Exactly solvable pieces for the SU(3) Heisenberg model on the J₁–J₂ hyperoctagon lattice, J = (1, 1/3)

SU(3) spins, each with three colours, sit on the infinite J₁–J₂ hyperoctagon lattice. Its 3D cell has four sites (A1 to A4), and A2(0,1,0) is A2 shifted by (0,1,0) cells. Each cell's 18 bonds form two symmetry classes:
class 1, J₁ = 1: A1–A2(0,1,0), A1–A3(0,0,−1), A1–A4, A2–A3(1,0,0), A2–A4, A3–A4 (first neighbours, making a connected net)
class 2, J₂ = 1/3: A1–A2, A1–A2(−1,0,−1), A1–A3, A1–A3(1,1,0), A1–A4(0,1,0), A1–A4(0,0,−1), A2–A3, A2–A3(0,−1,−1), A2–A4(1,0,0), A2–A4(0,−1,0), A3–A4(−1,0,0), A3–A4(0,0,1) (second neighbours, making separate nets)
H = Σ J Pᵢⱼ counts each bond once, and Pᵢⱼ swaps two sites' colours. Bound the ground-state energy per site, e.

Decimal bounds are rounded outwards (lower ones down, upper ones up). Gaps and percentages come from the printed numbers.

Let pₖ be the mean of ⟨P⟩ over class k. The classes have 3/2 and 3 bonds per site, so e = (3/2)p₁ + p₂. An operator inequality on a small piece, averaged over its symmetry copies, constrains p₁ and p₂ in any state. Minimizing e under such constraints gives a lower bound. A piece's sites are numbered as listed. The sum C of all swaps within a set equals Σ (column − row) over the boxes of its Young diagram, which has at most three rows, and subsets' diagrams combine by the Littlewood–Richardson rule. Diagrams are given by row lengths, in the order of the C terms.

Single bonds allow −1 ≤ p₁, p₂ ≤ 1, so e ≥ −5/2, with the optimum p = (−1, −1).

Stars.
(a) On the four-arm star {A1, A2, A4, A2(0,1,0), A3(0,0,−1)}, P₁₂+P₁₃+P₁₄+P₁₅ = C(1…5) − C(2…5) has minimum −2, at [2,2,1] [2,2] (C = −2, 0) and [3,1,1] [3,1] (C = 0, 2), and next −1, at [4,1] [4] (C = 5, 6). Its bonds 1–3, 1–4, 1–5 (class 1) and 1–2 (class 2) give 3p₁ + p₂ ≥ −2, which the last optimum's −4 violates.
(b) On the nine-arm star {A1, A2, A3, A4, A2(0,1,0), A3(0,0,−1), A4(0,1,0), A4(0,0,−1), A2(−1,0,−1), A3(1,1,0)}, P₁₂+P₁₃+P₁₄+P₁₅+P₁₆+P₁₇+P₁₈+P₁₉+P₁,₁₀ = C(1…10) − C(2…10) has minimum −2, at [5,4,1] [5,4] (C = 10, 12), [6,3,1] [6,3] (C = 13, 15), [7,2,1] [7,2] (C = 18, 20) and others, and next −1. Its bonds 1–4, 1–5, 1–6 (class 1) and 1–2, 1–3, 1–7, 1–8, 1–9, 1–10 (class 2) give 3p₁ + 6p₂ ≥ −2, which the last optimum's −9 violates.
By (a) and (b), e = (2/5)(3p₁ + p₂) + (1/10)(3p₁ + 6p₂) ≥ −4/5 − 1/5 = −1, now at p = (−2/3, 0).

Simplices gain nothing, as p = (−2/3, 0) still satisfies all 3 inequalities kept for these pieces, which aren't listed here.

Complete multipartite pieces.
(c) On the complete multipartite graph of 1 + 1 + 4 sites {A1, A4, A2, A3, A2(0,1,0), A3(0,0,−1)}, P₁₂+P₁₃+P₁₄+P₁₅+P₁₆+P₂₃+P₂₄+P₂₅+P₂₆ = C(1…6) − C(3…6) has minimum −3, at [2³] [2,2] (C = −3, 0) and [4,1,1] [4] (C = 3, 6), and next −2, at [3,2,1] [3,1] (C = 0, 2). Its bonds 1–2, 1–5, 1–6, 2–3, 2–4 (class 1) and 1–3, 1–4, 2–5, 2–6 (class 2) give 5p₁ + 4p₂ ≥ −3, which the last optimum's −10/3 violates.
The new optimum also rests on a piece of an earlier kind.
(d) On the three-arm star {A1, A4, A2(0,1,0), A3(0,0,−1)}, P₁₂+P₁₃+P₁₄ = C(1…4) − C(2…4) has minimum −2, at [2,1,1] [2,1] (C = −2, 0), and next −1, at [3,1] [3] (C = 2, 3). Its three bonds of class 1 give 3p₁ ≥ −2, which the last optimum's −2 just meets.
By (d) and (c), e = (1/12)(3p₁) + (1/4)(5p₁ + 4p₂) ≥ −1/6 − 3/4 = −11/12, now at p = (−2/3, 1/12).

Pieces with weighted inner bonds.
(e) On the tetrahedron {A1, A4, A2(0,1,0), A3(0,0,−1)}, 3(P₁₂+P₁₃+P₁₄) − (P₂₃+P₂₄+P₃₄) = 3C(1…4) − 4C(2…4) has minimum −6, at [2,1,1] [2,1] (C = −2, 0) and [3,1] [3] (C = 2, 3), and next 0, at [2,2] [2,1] (C = 0, 0). Its bonds 1–2, 1–3, 1–4 (class 1) and 2–3, 2–4, 3–4 (class 2), counted with their weights, give 9p₁ − 3p₂ ≥ −6, which the last optimum's −25/4 violates.
(f) On the 6-site piece {A1, A4, A2, A3, A2(0,1,0), A3(0,0,−1)}, 4P₁₂ + 2(P₁₃+P₁₄+P₁₅+P₁₆+P₂₃+P₂₄+P₂₅+P₂₆) + P₃₄+P₅₆ = 2C(1…6) − 2C(3…6) + C(5,6) + C(3,4) + 2C(1,2) has minimum −6, at [2³] [2,1,1] [1,1] [1,1] [1,1] (C = −3, −2, −1, −1, −1), [3,2,1] [3,1] [2] [1,1] [1,1] (C = 0, 2, 1, −1, −1), [4,1,1] [4] [2] [2] [1,1] (C = 3, 6, 1, 1, −1) and others, and next −4. Its five class-1 and six class-2 bonds, counted with their weights, give 12p₁ + 10p₂ ≥ −6, which the last optimum's −43/6 violates.
By (e) and (f), e = (1/42)(9p₁ − 3p₂) + (3/28)(12p₁ + 10p₂) ≥ −1/7 − 9/14 = −11/14, now at p = (−13/21, 1/7).

Trial states give upper bounds.
A group of n sites, antisymmetrized in n colours, has P = −1 inside. Between groups of n and m sites with s colours in common, ⟨P⟩ = s/(nm).
Colour {A1, A2(0,1,0)} with 1,2, {A2, A4} with 1,3, {A3, A2(−1,0,0)} with 2,3, {A1(0,0,1), A4(0,0,1)} with 1,2, {A3(0,0,1), A1(0,0,2)} with 1,3 and {A3(0,0,2), A4(0,0,2)} with 2,3, and repeat by (1,1,−1), (1,0,1) and (0,1,1). Then p₁ = (6 × (−1) + 12 × 1/4)/18 = −1/6 and p₂ = (34 × 1/4 + 2 × 1/2)/36 = 19/72, so e ≤ 1/72 < 0.0139.
Colour {A1, A2(0,1,0), A4(0,1,0)} with 1,2,3, {A2, A1(0,−1,0), A3(1,0,0)} with 1,2,3, {A3, A4, A2(−1,0,0)} with 1,2,3 and {A3(0,0,1), A4(0,0,1), A1(0,0,2)} with 1,2,3, and repeat by (1,1,−1), (1,0,1) and (0,1,1). Then p₁ = (8 × (−1) + 10 × 1/3)/18 = −7/27 and p₂ = (4 × (−1) + 32 × 1/3)/36 = 5/27, so e ≤ −11/54 < −0.2037.
Random colours have e = 5/6, and the second state gains 28/27 on that.

Each row keeps the pieces above it, except in the last column. Gaps run from the exact fractions above to the −11/54 of the second state, relative to that gain.
pieces added | inequalities kept for these pieces (the strongest for each left side) | e ≥ | gap | e ≥ from these and single bonds
single bonds | 4 | −2.5000 | 221% | −2.5000
stars | 7 | −1.0000 | 77% | −1.0000
simplices | 3 | −1.0000 | 77% | −1.1667
complete multipartite pieces | 2 | −0.9167 | 69% | −1.0000
pieces with weighted inner bonds | 43 | −0.7858 | 56% | −0.7858
The last column also rests on:
  3p₁ + 3p₂ ≥ −2, from equal weights on the tetrahedron {A1, A2, A3, A4}
  for simplices, e = (1/2)p₁ + (1/3)(3p₁ + 3p₂) ≥ −1/2 − 2/3 = −7/6
  for complete multipartite pieces, e = (1/4)p₁ + (1/4)(5p₁ + 4p₂) ≥ −1/4 − 3/4 = −1
Of the inequalities kept in all rows together, 48 aren't printed above, as no bound in the table needs them.

So −0.7858 ≤ e ≤ −0.2037. The second state leaves slack 28/9 in (e) and 128/27 in (f). Multiplied by 1/42 and 3/28, that is 13% and 87% of the gap of 110/189. With e ≤ −11/54, single bonds and the lettered inequalities force −0.620 ≤ p₁ ≤ 0.130; −0.399 ≤ p₂ ≤ 0.531.

Varying J₂ alone also uses:
  6p₂ ≥ −2, from equal weights on the six-arm star {A1, A2, A3, A4(0,1,0), A4(0,0,−1), A2(−1,0,−1), A3(1,1,0)}
The bound is then a broken line:
J₂ | optimal p | e ≥
0 to 5/12 | (−13/21, 1/7) | −13/14 + (3/7)J₂
5/12 to 1 | (−8/21, −1/7) | −4/7 − (3/7)J₂
1 to 2 | (0, −1/3) | −J₂